Is there a gap in a qutrit chain with the moves 01 ↔ 10 and 12 ↔ 22?

Each site of an infinite chain has the states |0⟩, |1⟩, |2⟩, and H = Σhᵢ, where hᵢ acts on 2 consecutive sites as P₁ + P₂, with orthogonal projectors on
P₁: |01⟩ − 2|10⟩
P₂: 2|12⟩ − |22⟩
Bound Δ, the infimum of the positive spectrum over all finite defects and domain walls between zero-energy states.

All bounds are rounded outwards (lower ones down, upper ones up). The percentage width comes from the printed bounds, as does the percentage after “at least”, which is rounded down.

The moves conserve the count N(1) + N(2). Up to period 3, the repeating patterns on which no term acts are 0, 1, 02 and 002.

Upper bounds. H maps a finite defect in such patterns only to other shapes and positions of it, and any positive level among these is at least Δ (z is the Bloch phase per step, tried at ±1). A search of hundreds of defects for low levels gave these examples:
- …0202 2 000…, …2020 12 000… and …0202 102 000… form a closed class, which stays in place. On it 5H = [[1,−2,0], [−2,5,−2], [0,−2,4]]. Here there is 1 zero mode, and the next level is 3/5.
- …000 20012 000…, …000 20102 000…, …000 20022 000… and …000 21002 000… form a closed class, which stays in place. On it 5H = [[5,−2,−2,0], [−2,5,0,−2], [−2,0,1,0], [0,−2,0,4]]. Here there is 1 zero mode, and the next level is (5 − 2√2)/5 ≤ 0.4344.
- …000 1 000… only hops, in steps of 1. On it 5H = 5 − 2z − 2z⁻¹. At z = 1 this is 1/5.

On 3 sites, h₁+h₂ splits the strings on which it acts into connected classes:
001 010 100 (and 2 more with this spectrum): [[1,−2,0], [−2,5,−2], [0,−2,4]]/5, eigenvalues 0, 3/5, 7/5
112 122 212 222: [[4,−2,0,0], [−2,5,0,−2], [0,0,4,−2], [0,−2,−2,2]]/5, characteristic polynomial x(x − 1)(5x² − 10x + 4), eigenvalues 0, (5 − √5)/5, 1, (5 + √5)/5
120 220 (and 2 more with this spectrum): [[4,−2], [−2,1]]/5, eigenvalues 0, 1

A short certificate, checked exactly, is M = {h₁,h₂} + ΣᵢΣ_P aᵢ(P) Pᵢ ≥ 0, where h = ΣP:
projector | a₁, a₂ | 1 − Σa
P₁ | 0.5, 0.4 | 0.1
P₂ | 0.45, 0.45 | 0.1
The anticommutators have total weight 1 at distance 1, as in H², and farther terms commute and have products ≥ 0. So the translates of M add up to at most H² − 0.1H, and Δ ≥ 0.1. On each class of connected states on which a term acts, M is
001 010 100 (and 1 more with this spectrum): [[4,−12,8], [−12,37,−26], [8,−26,20]]/50, characteristic polynomial x(1250x² − 1525x + 42), eigenvalues 0, 0.0282, 1.19
012 022 102: [[78,−26,−52], [−26,9,16], [−52,16,40]]/100, characteristic polynomial x(5000x² − 6350x + 273), eigenvalues 0, 0.0446, 1.23
112 122 212 222: [[36,−50,0,16], [−50,77,16,−34], [0,16,36,−26], [16,−34,−26,26]]/100, characteristic polynomial x(20x − 9)(500x² − 650x + 1), eigenvalues 0, (65 − 29√5)/100, 9/20, (65 + 29√5)/100
120 220 (and 1 more with this spectrum): [[36,−18], [−18,9]]/100, eigenvalues 0, 9/20
201 210: [[2,−4], [−4,8]]/25, eigenvalues 0, 2/5

Lower bounds. Let εₘ be the least nonzero level of m consecutive terms with open ends. Terms more than 1 apart commute, so their products are ≥ 0, and ‖h‖ ≤ 1. Squaring the block and adding its translates, as Knabe did, then gives Δ ≥ (mεₘ − 1)/(m − 1). Gosset and Mozgunov's weights j(m + 1 − j) on the terms give (ε₇ − 1/12) at m = 7. More flexibly, a semidefinite program makes Σᵢⱼhᵢhⱼ/(m − |i − j|) − γΣhᵢ/m + Y⊗1 − 1⊗Y ≥ 0 on the block, where Y acts on the excited states of m − 1 terms, within each class of strings that they connect. Over all translates Y cancels and only distant products are missing, so H² ≥ γH and Δ ≥ γ.
m | largest matrix | εₘ ≥ | in the class of | Knabe | Gosset–Mozgunov | unknowns in Y | γ | seconds
2 | 4 | 0.5527 | 112 | 0.1054 | 0.1054 | 2 | 0.1055 | 0.03
3 | 8 | 0.4057 | 0112 | 0.108 | 0.146 | 18 | 0.199999 | 0.08
4 | 16 | 0.3348 | 01112 | 0.113 | 0.160 | – | not run | 0.03
5 | 32 | 0.2949 | 001112 | 0.118 | 0.166 | – | not run | 0.07
6 | 64 | 0.2706 | 0001112 | 0.124 | 0.169 | – | not run | 0.2
7 | 128 | 0.2547 | 00001112 | 0.130 | 0.171 | – | not run | 0.4

What mattered at m = 3. Each version of that inequality is limited by a worst block state (uncertified), whose products at distance 0, 1, … add up to about the best γ, in units of its energy. With Y = 0 it has 23, 50, 27% of its energy on successive terms, whereas Y forces equal shares.
version | % of its energy in the leading parts of h | products by distance | γ
Y = 0 | P₂: 70, P₁: 30 | 1.000, −0.891, 0.0002 | 0.108
no products beyond distance 1 | P₂: 100 | 1.000, −0.894 | 0.1055
full | P₁: 100 | 1.000, −0.800, ≈0 | 0.199999

So 0.199999 ≤ Δ ≤ 1/5, a width of under 0.001% of the upper bound. The level ε₇ exceeds Δ by at least 27%.